Overlapping pair projectors on a graph of eight sites and nine bonds

Each site has d states, and Pᵢⱼ projects two sites on the pair state (i,j) = Σₖ|kk⟩/√d. Enclose the lowest eigenvalue E₀ of
  (a) H = −2P₁₂ − 3P₂₃ − 2P₂₄ − 2P₃₅ − 2P₃₆ − 2P₄₆ − P₄₇ − P₆₈ − 3P₇₈, with d = 4
  (b) H = −3P₁₂ − 3P₂₃ − 2P₂₄ − 3P₃₅ − 2P₃₆ − 2P₄₆ − 2P₄₇ − 2P₆₈ − 3P₇₈, with d = 5
  (c) H = −2P₁₂ − P₂₃ − 3P₂₄ − 2P₃₅ − 3P₃₆ − 3P₄₆ − 2P₄₇ − 2P₆₈ − P₇₈, with d = 3

Bounds, including intermediate ones, are rounded outwards (lower ones down, upper ones up). Percentages come from the rounded numbers as printed.

(a) Giving each term its own lowest eigenvalue, E₀ ≥ −18. Two projectors that share a site obey PP′P = P/d², so their ranges overlap by 1/d. Divide each bond's coupling into weights w for its two ends. Around one site, Σ wP is then at most the top eigenvalue of the Gram matrix with diagonal w and other entries √(ww′)/d. That matrix is diagonal plus rank one, so a number λ, no less than any w, is at least that eigenvalue if Σ w/(dλ − (d − 1)w) ≤ 1. Split −H into the left sides of
  2P₁₂ + (3/2)P₂₃ + (3/2)P₂₄ ≤ 2.56, as 2/4.24 + 1.5/5.74 + 1.5/5.74 ≤ 0.9944
  (3/2)P₂₃ + 2P₃₅ + (3/2)P₃₆ ≤ 2.56, as 1.5/5.74 + 2/4.24 + 1.5/5.74 ≤ 0.9944
  (1/2)P₂₄ + P₄₆ + (1/2)P₄₇ ≤ 1.13, as 0.5/3.02 + 1/1.52 + 0.5/3.02 ≤ 0.9891
  (1/2)P₃₆ + P₄₆ + (1/2)P₆₈ ≤ 1.13, as 0.5/3.02 + 1/1.52 + 0.5/3.02 ≤ 0.9891
  (1/2)P₄₇ + (3/2)P₇₈ ≤ 1.55, as 0.5/4.7 + 1.5/1.7 ≤ 0.9888
  (1/2)P₆₈ + (3/2)P₇₈ ≤ 1.55, as 0.5/4.7 + 1.5/1.7 ≤ 0.9888
So E₀ ≥ −10.48.

For an upper bound, take 4a + 2b + c with a = (1,2)(3,5)(4,6)(7,8), b = (1,5)(2,3)(4,6)(7,8), c = (1,5)(2,4)(3,6)(7,8). Two such products, drawn together, form loops, and overlap by d^(loops − pairs). Pᵢⱼ multiplies that by 1 if i and j are an odd number of steps apart on a loop, by 1/d if an even number, and by 1/d² if on different loops. So
  ⟨a|H|a⟩ = −(9 + 9/16) = −153/16
  ⟨a|b⟩ = 1/4, ⟨a|H|b⟩ = −(1/4)(12 + 6/16) = −99/32
  ⟨a|c⟩ = 1/16, ⟨a|H|c⟩ = −(1/16)(16 + 2/16) = −129/128
  ⟨b|H|b⟩ = −(8 + 10/16) = −69/8
  ⟨b|c⟩ = 1/4, ⟨b|H|c⟩ = −(1/4)(12 + 6/16) = −99/32
  ⟨c|H|c⟩ = −(7 + 11/16) = −123/16
and ⟨H⟩ = [16·(−153/16) + 16·(−99/32) + 8·(−129/128) + 4·(−69/8) + 4·(−99/32) − 123/16]/[16 + 16·(1/4) + 8·(1/16) + 4 + 4·(1/4) + 1] = −2121/212 ≤ −10.0047.

Hence −10.48 ≤ E₀ ≤ −10.0047, a gap of 5.4% of the trial energy's depth below the spectrum's mean (at −9/8).

(b) Term by term, E₀ ≥ −22. Split −H into the left sides of
  3P₁₂ + (3/2)P₂₃ + (3/2)P₂₄ ≤ 3.25, as 3/4.25 + 1.5/10.25 + 1.5/10.25 ≤ 0.9986
  (3/2)P₂₃ + 3P₃₅ + (3/2)P₃₆ ≤ 3.25, as 1.5/10.25 + 3/4.25 + 1.5/10.25 ≤ 0.9986
  (1/2)P₂₄ + P₄₆ + P₄₇ ≤ 1.26, as 0.5/4.3 + 1/2.3 + 1/2.3 ≤ 0.9859
  (1/2)P₃₆ + P₄₆ + P₆₈ ≤ 1.26, as 0.5/4.3 + 1/2.3 + 1/2.3 ≤ 0.9859
  P₄₇ + (3/2)P₇₈ ≤ 1.6, as 1/4 + 1.5/2 = 1
  P₆₈ + (3/2)P₇₈ ≤ 1.6, as 1/4 + 1.5/2 = 1
So E₀ ≥ −12.22.

For an upper bound, take 2a + b with a = (1,2)(3,5)(4,6)(7,8), b = (1,2)(3,5)(4,7)(6,8). So
  ⟨a|H|a⟩ = −(11 + 11/25) = −286/25
  ⟨a|b⟩ = 1/5, ⟨a|H|b⟩ = −(1/5)(15 + 7/25) = −382/125
  ⟨b|H|b⟩ = −(10 + 12/25) = −262/25
and ⟨H⟩ = [4·(−286/25) + 4·(−382/125) − 262/25]/[4 + 4·(1/5) + 1] = −8558/725 ≤ −11.8041.

Hence −12.22 ≤ E₀ ≤ −11.8041, a gap of 3.8% of the trial energy's depth below the spectrum's mean (at −22/25).

(c) Term by term, E₀ ≥ −19. Split −H into the left sides of
  2P₁₂ + (1/2)P₂₃ + (3/2)P₂₄ ≤ 2.48, as 2/3.44 + 0.5/6.44 + 1.5/4.44 ≤ 0.9969
  (1/2)P₂₃ + 2P₃₅ + (3/2)P₃₆ ≤ 2.48, as 0.5/6.44 + 2/3.44 + 1.5/4.44 ≤ 0.9969
  (3/2)P₂₄ + (3/2)P₄₆ + (3/2)P₄₇ ≤ 2.5, as 1.5/4.5 + 1.5/4.5 + 1.5/4.5 = 1
  (3/2)P₃₆ + (3/2)P₄₆ + (3/2)P₆₈ ≤ 2.5, as 1.5/4.5 + 1.5/4.5 + 1.5/4.5 = 1
  (1/2)P₄₇ + (1/2)P₇₈ ≤ 2/3, as 0.5/1 + 0.5/1 = 1
  (1/2)P₆₈ + (1/2)P₇₈ ≤ 2/3, as 0.5/1 + 0.5/1 = 1
So E₀ ≥ −847/75 ≥ −11.2934.

For an upper bound, take 2a + 2b + c with a = (1,2)(3,5)(4,6)(7,8), b = (1,2)(3,5)(4,7)(6,8), c = (1,2)(3,6)(4,7)(5,8). So
  ⟨a|H|a⟩ = −(8 + 11/9) = −83/9
  ⟨a|b⟩ = 1/3, ⟨a|H|b⟩ = −(1/3)(12 + 7/9) = −115/27
  ⟨a|c⟩ = 1/9, ⟨a|H|c⟩ = −(1/9)(15 + 4/9) = −139/81
  ⟨b|H|b⟩ = −(8 + 11/9) = −83/9
  ⟨b|c⟩ = 1/3, ⟨b|H|c⟩ = −(1/3)(11 + 8/9) = −107/27
  ⟨c|H|c⟩ = −(7 + 12/9) = −25/3
and ⟨H⟩ = [4·(−83/9) + 8·(−115/27) + 4·(−139/81) + 4·(−83/9) + 4·(−107/27) − 25/3]/[4 + 8·(1/3) + 4·(1/9) + 4 + 4·(1/3) + 1] ≤ −10.3314.

Hence −11.2934 ≤ E₀ ≤ −10.3314, a gap of 12% of the trial energy's depth below the spectrum's mean (at −19/9). Numerically (uncertified) E₀ ≈ −10.8369, so the upper bound has 53% of the slack.